A ±J spin glass on the square lattice, repeating every 36 sites

The infinite square lattice consists of the integer points (x, y), with metric R² = x² + y². Spins σ = ±1 have H = −Σ J σσ′, with bonds on the pairs at R² = 1. The couplings have periods (6,0) and (0,6). Counting x from 0 along each row, the rows y = 0 to 5 of a cell are abcdef, ghijkl, mnopqr, stuvwx, yzABCD, FGKLMN. Two letters name a bond, which may cross into the next cell. Unless listed, J = 1.

Sample 1: J = −1 on bh, cK, de, fl, ij, io, kl, kq, ms, pq, uv, FG, FN, LM.
Sample 2: J = −1 on kq, ou, pq, yF, LM.
Sample 3: J = −1 on ab, ag, de, fl, gl, io, jk, kq, lr, mn, mr, no, nt, ou, qr, rx, st, tu, vw, vB, wC, yF, BC, CD, FN.
Sample 4: J = −1 on ab, aF, bG, dj, eM, gl, hi, ij, jk, jp, kl, kq, ms, pq, pv, qr, qw, tz, uv, wx, wC, yF, zA, AB, BC, BL, FG, FN, MN.

Bound each sample's ground-state energy per cell, E₀, over all configurations of the infinite lattice.

Per cell, E = −S + 2W, where S is the sum of the strengths |J|, and W is that sum over the broken (positive) terms. A loop with a negative product of J is frustrated: it must break a bond. If such loops are weighted so that those through each term add to at most its strength, their total weight is at most W. Those tried here repeat no letter, and loops must close in the infinite lattice.

Sample 1 has S = 72. Its shortest candidates have 4 terms (BCML, abGF, abhg, afNF, aflg, bcKG, bcih, cdLK, cdji, dekj, hion, mnts, mrxs, opvu, pqwv, uvBA, yDNF, yzGF), and the best weights give W ≥ 10.
The certificate puts weight 1 on abGF, aflg, cdLK, dekj, hion, mnts, pqwv, uvBA, yDNF, BCML. So E₀ ≥ −72 + 2·10 = −52.
Setting σ = −1 only on b, c, d, i, l, q, r, w, x, C, D, F, M, N, and reversing all spins with each step of (6,0) or (0,6), breaks ab, af, cK, dj, hi, ms, uv, vw, yF, BC, so W = 10 and E₀ = −52.

Sample 2 has S = 72. Its shortest candidates have 4 terms (BCML, deML, klrq, nout, opvu, pqwv, yDNF, yzGF), and the best weights give W ≥ 5.
The certificate puts weight 1 on klrq, nout, pqwv, yDNF, BCML. So E₀ ≥ −72 + 2·5 = −62.
Setting σ = +1 on the whole cell breaks kq, ou, pq, yF, LM, so W = 5 and E₀ = −62.

Sample 3 has S = 72. Its shortest candidates have 4 terms (BCML, CDNM, abGF, afNF, aflg, deML, eflk, ghnm, glrm, ijpo, klrq, mnts, opvu, pqwv, stzy, tuAz, uvBA, yzGF), and the best weights give W ≥ 10. Breaking aF, de, fl, lr, mn, op, pq, uA, yz, CM in every cell would pay for these, but gives djkeML no break. Allowing up to 6, 8 terms (54, 170 candidates) gives 10, 11.
The certificate puts weight 1 on afNF, deML, eflk, glrm, mnts, tuAz, yzGF, CDNM, bcdjponh, ijkqwvuo, pqrxwCBv. So E₀ ≥ −72 + 2·11 = −50.
Setting σ = +1 only on a, e, f, k, l, n, r, u, v, C, F breaks eM, fl, fN, hn, io, lr, pv, st, uA, CM, FG, so W = 11 and E₀ = −50. The shortest loops proved 91% of W. A ground state can break terms with spare strength only at zero density, and here these are ab, ag, bG, ci, cK, gh, hi, sx, sy, xD, yD, AB, AK, BL, GK, KL.

Sample 4 has S = 72. Its shortest candidates have 4 terms (CDNM, abhg, aflg, bcKG, bcih, deML, eflk, glrm, hion, klrq, mnts, mrxs, pqwv, qrxw, stzy, zAKG), and the best weights give W ≥ 9.
The certificate puts weight 1 on abhg, deML, eflk, hion, mrxs, pqwv, stzy, zAKG, CDNM. So E₀ ≥ −72 + 2·9 = −54.
Setting σ = +1 only on a, j, q, s, v, w, y, z, B, G, M, and reversing all spins with each step of (6,0), breaks ag, hi, kl, mr, qw, st, CM, GK, LM, so W = 9 and E₀ = −54.

All this took 2 s.